Raising a 2-RDM bound without knowing the answer: one C=Cl bond and one lone pair of the cation F[CH+]Cl

The cation CHClF⁺ (SMILES F[CH+]Cl). It lies in the xy plane. Bond lengths in Å: C–Cl 1.59. We keep 6 electrons in 7 localized RHF/6-31G orbitals, and freeze the other 26. Filled in the mean field: 1 = σ(C–Cl), 2 = πz(C–Cl), 3 = p(Cl). Empty: 4 = πz*(C–Cl), 5 = σ*(C–Cl), 6 = outer p(Cl), 7 = outer pz(Cl). Outer orbitals lie beyond the valence shells.

H = Σ h_pq E_pq + ½ Σ (pq|rs)(E_pq E_rs − δ_qr E_ps), where E_pq = a_p†a_q + b_p†b_q, and a and b annihilate up and down electrons. Our bounds are for this finite model, defined by these rounded integrals, with h_pq = h_qp, (pq|rs) = (qp|rs) = (rs|pq) and all others zero. Repulsion integrals under 6 were replaced by their mean field. All energies are in millihartree.
h11 = −3746, h22 = −3067, h33 = −3088, h44 = −2430, h55 = −2656, h66 = −1741, h77 = −1734, h13 = 7, h15 = 193, h24 = 165, h27 = 400, h36 = 417, h47 = −174, h56 = −5
(11|11) = 688, (11|22) = 458, (11|33) = 447, (11|44) = 474, (11|55) = 578, (11|66) = 347, (11|77) = 337, (22|22) = 485, (22|33) = 455, (22|44) = 358, (22|55) = 436, (22|66) = 352, (22|77) = 382, (33|33) = 540, (33|44) = 315, (33|55) = 432, (33|66) = 399, (33|77) = 367, (44|44) = 526, (44|55) = 449, (44|66) = 272, (44|77) = 268, (55|55) = 537, (55|66) = 339, (55|77) = 333, (66|66) = 340, (66|77) = 307, (77|77) = 346
(12|12) = 40, (13|13) = 31, (14|14) = 28, (15|15) = 138, (16|16) = 7, (17|17) = 7, (23|23) = 26, (24|24) = 78, (25|25) = 22, (26|26) = 7, (27|27) = 56, (35|35) = 23, (36|36) = 63, (37|37) = 8, (45|45) = 30, (47|47) = 14, (56|56) = 10, (57|57) = 11, (67|67) = 18
(11|15) = 46, (11|24) = 24, (11|27) = −80, (11|36) = −78, (11|47) = 26, (22|15) = −54, (22|24) = −64, (22|27) = −87, (22|36) = −82, (22|47) = 43, (33|15) = −83, (33|24) = −72, (33|27) = −86, (33|36) = −107, (33|47) = 43, (44|15) = 98, (44|24) = 81, (44|27) = −42, (44|36) = −34, (55|15) = 32, (55|24) = 9, (55|27) = −78, (55|36) = −78, (55|47) = 25, (66|15) = −45, (66|24) = −41, (66|27) = −46, (66|36) = −49, (66|47) = 24, (77|15) = −53, (77|24) = −58, (77|27) = −44, (77|36) = −51, (77|47) = 26
(12|14) = 15, (12|17) = −12, (12|25) = −14, (12|45) = 26, (12|57) = 14, (13|16) = −10, (13|35) = −22, (13|56) = 13, (14|25) = 13, (14|45) = 24, (15|24) = 79, (15|27) = 31, (15|36) = 37, (15|47) = −25, (16|35) = 9, (16|56) = −6, (17|25) = 9, (17|45) = −6, (17|57) = −8, (23|34) = −10, (23|37) = −6, (23|67) = 16, (24|27) = 27, (24|36) = 28, (24|47) = −22, (25|57) = −11, (26|37) = 8, (27|36) = 44, (27|47) = −24, (34|67) = −6, (35|56) = −12, (36|47) = −21

We want a good lower bound on the energy E of the lowest singlet, and will compare with a trial state only at the end. The variational 2-RDM (two-electron reduced density matrix) lower bound, or bootstrap, is a semidefinite program. Its unknowns are the one- and two-body moments (expectation values), and it minimizes ⟨H⟩ under conditions that the true state meets. The moments that it finds, the minimizer, need not be those of any state. They can be taken real, and averaged over spin rotations and the changes of orbitals' signs that leave H unchanged. We start with the sum rules ⟨N⟩ = 6, ⟨E_pq N⟩ = 6⟨E_pq⟩ and ⟨S²⟩ = 0, and with ⟨O†O⟩ ≥ 0 for every O that removes two electrons (the P condition), adds two (Q) or moves one (G). At each step we try further conditions, going on to larger ones, up to a limit, if none gains much. We shortlist them by their results, and from that list keep the cheapest that gains at least nine tenths as much as the best.

For orbital 1, say, α1 = a1†a1, β1 = b1†b1, α1′ = 1 − α1, n1 = E11, m1 = 2 − n1, S1 is its spin, and z1, s1 and d1 project on zero, single and double occupation. Numbers are computed in floating point unless they are called proved. Proved bounds are rounded outwards. Unproved energies and gains can be off by 1 in their last digit, as we round them so that they add up. Working uses the printed numbers, an expectation value given without working uses the unrounded moments, and a 0 may be a small number rounded.

Step 1. P, Q and G give −12890.670. We show a few of the moments, rounded, in units of 10⁻⁵.
moment | meaning | minimizer
m2 | holes in πz(C–Cl) | 4771
n4 | electrons in πz*(C–Cl) | 4426
n5 | electrons in σ*(C–Cl) | 2199
m2n4 | holes in πz(C–Cl) times electrons in πz*(C–Cl) | 6633
m1n5 | holes in σ(C–Cl) times electrons in σ*(C–Cl) | 3159
m1n4 | holes in σ(C–Cl) times electrons in πz*(C–Cl) | 1715
S2·S4 | spin correlation of πz(C–Cl) and πz*(C–Cl) | −1349
S1·S5 | spin correlation of σ(C–Cl) and σ*(C–Cl) | −784
S1·S2 | spin correlation of σ(C–Cl) and πz(C–Cl) | −421
E51E42 | electrons from σ(C–Cl) to σ*(C–Cl) and from πz(C–Cl) to πz*(C–Cl) | −19757
E42² | a pair from πz(C–Cl) to πz*(C–Cl) | −19569
E51² | a pair from σ(C–Cl) to σ*(C–Cl) | −12810

Erdahl's T1 condition is ⟨O†O + OO†⟩ ≥ 0 for any sum O of products of three annihilators. The three-body terms cancel. The negative eigenvalues of the whole T1 matrix, over spin orbitals, add up to −4188 in those units, with most weight on products of the orbitals 145 (9%), 124 (6%), 155 (6%) and 356 (6%).

To find the numbered tests, we scan thousands of simple inequalities at the minimizer, and pick a few that it breaks, favouring short ones with a large estimated gain.

(1) An odd number of electrons in πz*(C–Cl) leaves a net spin. With Y = n4 − 1 and T = 2 S3 + S4 + 2 S6, Y + 2Tz is odd, so its square is at least 1, and averaging over rotations gives 3Y² + 4T² ≥ 3.
⟨Y²⟩ = ⟨1 − n4 + 2 d4⟩ = 100000 − 4426 + 2(1171) = 97916
⟨T²⟩ = ⟨3 s3 + ¾ s4 + 3 s6 + 4 S3·S4 + 8 S3·S6 + 4 S4·S6⟩ = 3(285) + ¾(2085) + 3(339) + 4(−95) + 8(−215) + 4(27) ≈ 1444
⟨3Y² + 4T² − 3⟩ = 3(97916) + 4(1444) − 300000 = −476, which is impossible.

(2) W = 8 S1·S5 + 5 S1·S2 vanishes unless σ(C–Cl) has an unpaired electron. If only orbital 5 has one too, W ≥ −6, and if only 2 has, W ≥ −15/4. If both have, W is 13/4 in the quartet and −27/4 or ¼ in the doublets. So W ≥ −(27/4) s1.
⟨(27/4) s1 + 8 S1·S5 + 5 S1·S2⟩ = (27/4)(1166) + 8(−784) + 5(−421) = −506.5, which is impossible.

Braces limit O to some orbitals. Three sets in braces give the orbitals for each of O's three factors. Doublet or quartet limits O to that spin. We can ask that a few orbitals have a positive reduced density matrix, with only the electron numbers and spins that the other orbitals can complete. Its higher moments are new unknowns, shared with any other condition on those orbitals.
A condition's cost is its number of Lagrange multipliers: one for an equation or inequality, and r(r + 1)/2 for each spin block with r rows, which makes 3724 for P, Q and G. Its least eigenvalue is that of its matrix at the current minimizer, in the moments' units, with a row for each distinct product of operators. Its gain is the rise in the bound when we add it and solve again. A density matrix has a row for each allowed state. Higher moments are chosen to make the least eigenvalue as large as possible, even where kept conditions share them.
To search for good orbitals for a type of condition, we estimate the gains of many choices, solve with up to three of the most promising, and list the best. Other candidates may just take the orbitals of a numbered test. In all we solve with 13 conditions, and list 8.
condition | cost | least eigenvalue | gain
(1) alone | 1 | – | 0.010
(2) alone | 1 | – | 0.033
(1) for every choice of orbitals | 105 | – | 0.010
density matrix of {1,2,5} | 105 | −6.8 | 0.446
T1 on {1,5}{1,2,4}{2,4,5} | 181 | −144 | 0.396
(2) for every choice of orbitals | 210 | – | 0.061
T1 on {1,2,4,5} | 220 | −144 | 0.405
quartet T1 | 630 | −41 | 0.320
We keep the density matrix of {1,2,5}, and the bound rises to −12890.224.

Step 2. From here on we mostly pick moments that have changed a lot, or that a test below depends on.
moment | meaning | last minimizer | minimizer
m3 | holes in p(Cl) | 823 | 745
S1·S2 | spin correlation of σ(C–Cl) and πz(C–Cl) | −421 | −299
S1·S3 | spin correlation of σ(C–Cl) and p(Cl) | 35 | −13
E51² | a pair from σ(C–Cl) to σ*(C–Cl) | −12810 | −13017
E13E65 | electrons from p(Cl) to σ(C–Cl) and from σ*(C–Cl) to outer p(Cl) | −906 | −1010

T2 is like T1, but for products of a creator followed by two annihilators. The negative eigenvalues of T1 add up to −3318, led by 124 (11%), 356 (9%), 145 (6%) and 125 (5%). Those of T2 add up to −17193, led by 4†14 (2%), 5†24 (2%), 5†15 (2%) and 2†14 (2%).

(3) This tests the amplitude for moving two electrons from p(Cl) and σ*(C–Cl) to σ(C–Cl) and outer p(Cl) with the T2 operators u = E13a6, v = E56a6 and w = E31a6, writing (u,v) for ⟨u†v + vu†⟩.
(u,u) = ⟨m3 − ½ m1m3 + ½ m1n6 − ½ m3n6 − 2 S1·S3⟩ = 745 − ½(500) + ½(235) − ½(935) − 2(−13) = 171
(v,v) = ⟨½ n5 + d6 − ½ n5n6⟩ = ½(2203) + 131 − ½(285) = 1090
(w,w) = ⟨m1 − ½ m1m3 − ½ m1n6 + ½ m3n6 − 2 S1·S3⟩ = 2171 − ½(500) − ½(235) + ½(935) − 2(−13) = 2297
(u,v) = ⟨½ E13E65⟩ = ½(−1010) = −505
(u,w) = ⟨E31²⟩ = 259
(v,w) = ⟨½ E31E65⟩ = ½(−176) = −88
For O = 9u + 4v − w, (O,O) = 81(171) + 16(1090) + 2297 + 72(−505) − 18(259) − 8(−88) = −6730, which is impossible.

(4) An odd number of electrons in p(Cl), σ*(C–Cl) and outer p(Cl) leaves a net spin. With Y = m3 − n5 − n6 + 1 and T = S3 + S5 + S6, Y + 2Tz is odd, so 3Y² + 4T² ≥ 3.
⟨Y²⟩ = ⟨1 + 3 m3 − n5 − n6 + 2 z3 + 2 d5 + 2 d6 − 2 m3n5 − 2 m3n6 + 2 n5n6⟩ = 100000 + 3(745) − 2203 − 616 + 2(223) + 2(528) + 2(131) − 2(666) − 2(935) + 2(285) = 98548
⟨T²⟩ = ⟨¾ s3 + ¾ s5 + ¾ s6 + 2 S3·S5 + 2 S3·S6 + 2 S5·S6⟩ = ¾(300) + ¾(1146) + ¾(355) + 2(9) + 2(−219) + 2(−42) ≈ 847
⟨3Y² + 4T² − 3⟩ = 3(98548) + 4(847) − 300000 = −968, which is impossible.

T2′ extends T2 by letting each of its two squares add its own single annihilators, on any of the same orbitals, to O.
We solve with 14 conditions, and list 8.
condition | cost | least eigenvalue | gain
(3) alone | 1 | – | 0.011
(3) with any coefficients | 6 | −71 | 0.011
T2′ on {1,2} | 81 | 270 | 0.000
density matrix of {3,5,6} | 105 | −2.6 | 0.025
density matrix of {1,4,5} | 105 | −5.1 | 0.108
T1 on {1,2,4,5} | 220 | −127 | 0.231
T1 on {1,4,5}{4,5,7}{1,2,5,7} | 650 | −137 | 0.349
quartet T2 on {1,2,4,5}†{1,2,4,5}{2,4,5,7} | 820 | −136 | 0.435
We keep quartet T2 on {1,2,4,5}†{1,2,4,5}{2,4,5,7}, and the bound rises to −12889.789.

Step 3.
moment | meaning | last minimizer | minimizer
m1 | holes in σ(C–Cl) | 2171 | 2128
n4n5 | electrons in πz*(C–Cl) times electrons in σ*(C–Cl) | 1401 | 1257
S1·S3 | spin correlation of σ(C–Cl) and p(Cl) | −13 | −44
S4·S5 | spin correlation of πz*(C–Cl) and σ*(C–Cl) | −257 | −319
E61E53 | electrons from σ(C–Cl) to outer p(Cl) and from p(Cl) to σ*(C–Cl) | −1195 | −1774

The negative eigenvalues of T1 add up to −1469, led by 145 (8%), 155 (7%), 126 (6%) and 237 (6%). Those of T2 add up to −8141, led by 1†15 (3%), 5†15 (3%), 3†15 (2%) and 5†36 (2%).

(5) This tests the amplitude for moving an electron from πz*(C–Cl) to outer pz(Cl) with the T1 operators u = a1b4a5, v = b1a4a5, w = a1b2a5 and x = a1b5a7.
(u,u) = ⟨α1β4α5 + α1′β4′α5′⟩ = ⟨½ m1 − ¼ m1n4 − ¼ m1n5 + ¼ n4n5 − ⅓ S1·S4 + ⅓ S1·S5 − ⅓ S4·S5⟩ = 54
(v,v) = ⟨β1α4α5 + β1′α4′α5′⟩ = ⟨½ m1 − ¼ m1n4 − ¼ m1n5 + ¼ n4n5 − ⅓ S1·S4 − ⅓ S1·S5 + ⅓ S4·S5⟩ = 372
(w,w) = ⟨α1β2α5 + α1′β2′α5′⟩ = ⟨½ n5 + ¼ m1m2 − ¼ m1n5 − ¼ m2n5 − ⅓ S1·S2 + ⅓ S1·S5 − ⅓ S2·S5⟩ = 85
(x,x) = ⟨α1β5α7 + α1′β5′α7′⟩ = ⟨½ m1 − ¼ m1n5 − ¼ m1n7 + ¼ n5n7 − ⅓ S1·S5 + ⅓ S1·S7 − ⅓ S5·S7⟩ = 611
(u,v) = ⟨−a1†b4†b1a4⟩ = ⟨⅔ S1·S4⟩ = 158
(u,w) = ⟨−b4†b2α1′ + b4†b2α5⟩ = ⟨−⅓ E42m1 + ⅓ E42n5 + ⅙ E41E12 + ⅙ E52E45⟩ = −7
(u,x) = ⟨a7†b5†b4a5⟩ = ⟨⅙ E74n5 + ⅓ E54E75⟩ = 61
(v,w) = ⟨−a4†b1†b2a1⟩ = ⟨⅙ E42m1 − ⅓ E41E12⟩ = 45
(v,x) = 0
(w,x) = ⟨a7†b5†b2a5⟩ = ⟨⅙ E72n5 + ⅓ E52E75⟩ = 4
For O = 7u − 3v + 2w − x, (O,O) = 49(54) + 9(372) + 4(85) + 611 − 42(158) + 28(−7) − 14(61) − 12(45) + 6(0) − 4(4) = −1297, which is impossible.

Three-positivity is ⟨O†O⟩ ≥ 0 for every O with terms of degree one and three, with the three-body moments as new unknowns.
We solve with 15 conditions, and list 8.
condition | cost | least eigenvalue | gain
(5) with any coefficients | 10 | −22 | 0.033
T1 on {1}{5}{2,4,7} | 27 | −25 | 0.039
density matrix of {3,5,6} | 105 | −0.97 | 0.032
T1 on {1,3,4,5} | 220 | −47 | 0.187
quartet T2 on {1,3,5,6} | 300 | −28 | 0.063
T1 on {1,4,5}{4,5,7}{1,2,5,7} | 650 | −30 | 0.088
T1 on {1,5}{2,3,4,5}{2,3,4,5,7} | 1082 | −49 | 0.248
three-positivity on {3,5,6} | 1094 | −5.5 | 0.021
We keep T1 on {1,5}{2,3,4,5}{2,3,4,5,7}, and the bound rises to −12889.541.

Step 4. The unit is now 10⁻⁴.
moment | meaning | last minimizer | minimizer
m1m3 | holes in σ(C–Cl) times holes in p(Cl) | 39 | 31
S1·S3 | spin correlation of σ(C–Cl) and p(Cl) | −4 | −3
S3·S4 | spin correlation of p(Cl) and πz*(C–Cl) | −8 | −4
S5·S6 | spin correlation of σ*(C–Cl) and outer p(Cl) | −8 | −4
E51E72 | electrons from σ(C–Cl) to σ*(C–Cl) and from πz(C–Cl) to outer pz(Cl) | −272 | −299

The negative eigenvalues of T1 add up to −98, led by 136 (9%), 126 (7%), 336 (6%) and 236 (6%). Those of T2 add up to −618, led by 5†15 (3%), 5†36 (2%), 4†36 (2%) and 6†36 (2%).

(6) This tests the amplitude for moving two electrons from p(Cl) and σ*(C–Cl) to σ(C–Cl) and outer p(Cl) with the T1 operators u = b1a3a6, v = a1b3a6, w = a3b5a6 and x = a3b3a5.
(u,u) = ⟨β1α3α6 + β1′α3′α6′⟩ = ⟨½ n6 + ¼ m1m3 − ¼ m1n6 − ¼ m3n6 − ⅓ S1·S3 − ⅓ S1·S6 + ⅓ S3·S6⟩ = 1
(v,v) = ⟨α1β3α6 + α1′β3′α6′⟩ = ⟨½ n6 + ¼ m1m3 − ¼ m1n6 − ¼ m3n6 − ⅓ S1·S3 + ⅓ S1·S6 − ⅓ S3·S6⟩ = 17
(w,w) = ⟨α3β5α6 + α3′β5′α6′⟩ = ⟨½ m3 − ¼ m3n5 − ¼ m3n6 + ¼ n5n6 − ⅓ S3·S5 + ⅓ S3·S6 − ⅓ S5·S6⟩ = 3
(x,x) = ⟨α3β3α5 + α3′β3′α5′⟩ = ⟨½ n5 + z3 − ½ m3n5⟩ = 106
(u,v) = ⟨−a1†b3†b1a3⟩ = ⟨⅔ S1·S3⟩ = −2
(u,w) = ⟨b5†b1α3′ − b5†b1α6⟩ = ⟨⅓ E51m3 − ⅓ E51n6 − ⅙ E53E31 − ⅙ E61E56⟩ = −1
(u,x) = ⟨−a6†b1†b3a5⟩ = ⟨−⅓ E13E65 − ⅙ E63E15⟩ = 12
(v,w) = ⟨a3†b5†b3a1⟩ = ⟨−⅙ E51m3 + ⅓ E53E31⟩ = 1
(v,x) = ⟨a1†a6†a5a3⟩ = ⟨⅙ E13E65 − ⅙ E63E15⟩ = −39
(w,x) = ⟨a6†b5†b3a5⟩ = ⟨⅙ E63n5 + ⅓ E53E65⟩ = 3
For O = 9u − 5v + 4w − 3x, (O,O) = 81(1) + 25(17) + 16(3) + 9(106) − 90(−2) + 72(−1) − 54(12) − 40(1) + 30(−39) − 24(3) = −314, which is impossible.

We solve with 23 conditions, and list 10.
condition | cost | least eigenvalue | gain
(6) alone | 1 | – | 0.016
(6) with any coefficients | 10 | −2.5 | 0.021
density matrix of {3,5,6} | 105 | −0.06 | 0.010
T1 on {1,3,5,6} | 220 | −4.0 | 0.066
T2′ on {3,4,6} | 606 | −0.77 | 0.006
T1 on {1,2,3}{1,2,3}{1,3,4,5,6,7} | 1081 | −3.4 | 0.120
three-positivity on {2,4,7} | 1094 | −0.33 | 0.007
density matrices of {1,2,5,7} and {1,3,5,6} | 1804 | −0.12 | 0.384
T1 on {1,2,3,4,5,6} | 2695 | −4.4 | 0.184
quartet T2 on {2,4,5,6,7}†{1,3,5,6,7}{2,3,5,6,7} | 2850 | −3.7 | 0.211
We keep the density matrices of {1,2,5,7} and {1,3,5,6}, and the bound rises to −12889.157.

Step 5.
moment | meaning | last minimizer | minimizer
m1m3 | holes in σ(C–Cl) times holes in p(Cl) | 31 | 18
m1n6 | holes in σ(C–Cl) times electrons in outer p(Cl) | 30 | 15
n5n6 | electrons in σ*(C–Cl) times electrons in outer p(Cl) | 26 | 14
E42E63 | electrons from πz(C–Cl) to πz*(C–Cl) and from p(Cl) to outer p(Cl) | −641 | −674
E71E52 | electrons from σ(C–Cl) to outer pz(Cl) and from πz(C–Cl) to σ*(C–Cl) | −83 | −21

The negative eigenvalues of T1 add up to −37, led by 236 (11%), 237 (10%), 336 (9%) and 337 (6%). Those of T2 add up to −263, led by 4†24 (4%), 4†27 (3%), 2†14 (3%) and 2†24 (3%).

We solve with 12 conditions, and list 8.
condition | cost | least eigenvalue | gain
T1 on {2,3,4,6,7} | 875 | −2.8 | 0.060
density matrix of {2,3,6,7} | 902 | −0.06 | 0.104
quartet T2 on {2,4,5,6,7}†{1,3,5,6,7}{2,3,5,6,7} | 2850 | −0.82 | 0.038
quartet T2 on {1,2,3,4,6,7}†{2,4,5,6,7}{3,4,5,6,7} | 4095 | −2.2 | 0.082
T1 on {1,2,3}{1,2,3,4,5,7}{2,3,4,5,6,7} | 4501 | −2.1 | 0.044
T2 on {2,3,4,6,7}†{2,3,4}{2,4,6,7} | 6085 | −2.7 | 0.088
all of T1 | 6958 | −3.1 | 0.200
T2 on {1,2,3,4,5,6,7}†{2,3,4,7}{2,4,5,6,7} | 28504 | −4.2 | 0.181
We keep all of T1, and the bound rises to −12888.957.

We stop here, at our limit of five steps.

How much is still missing? The bound has risen by 1.713, while the sum of T2's negative eigenvalues, in units of 10⁻⁴, has gone from −2203 to −115. But that sum can't see what T2 itself misses, so a small one doesn't mean a small gap. To know, we need an upper bound.
A configuration lists the number of electrons in each orbital. The upper bound comes from a trial state, here the lowest singlet eigenvector, at −12888.196. Its main configurations, with their weights rounded down, are 2220000 96.0%, 1121100 0.99%, 2022000 0.96%, 2121000 0.83%, 0220200 0.38%, 2110011 0.13%. So the gap was 2.474 and is now 0.761, with 69% of it closed.

These five additions cost 10769. Leaving out each addition in turn would lose 0.000, 0.024, 0.000, 0.092 and 0.200. So T1 on {1,5}{2,3,4,5}{2,3,4,5,7}, for one, could now be dropped. For comparison, P, Q and G would leave 0.921 with all of T1 at a cost of 6958, or 0.102 with all of T2′ at a cost of 74781.

For the conditions that we kept, the Lagrange multipliers write H as a constant plus terms with nonnegative expectation values (a sum-of-squares certificate, too long to print). Rounding them and the trial state, checking in exact arithmetic and rounding the result outwards proves −12888.958 ≤ E ≤ −12888.196.
Evaluating the certificate in the trial state shows where the remaining gap is, rounded so as to add up: 0.028 in P, 0.024 in Q, 0.393 in G, 0.007 in the density matrix of {1,2,5}, 0.035 in quartet T2 on {1,2,4,5}†{1,2,4,5}{2,4,5,7}, 0.058 in the density matrices of {1,2,5,7} and {1,3,5,6} and 0.216 in all of T1. The other condition has under 0.001.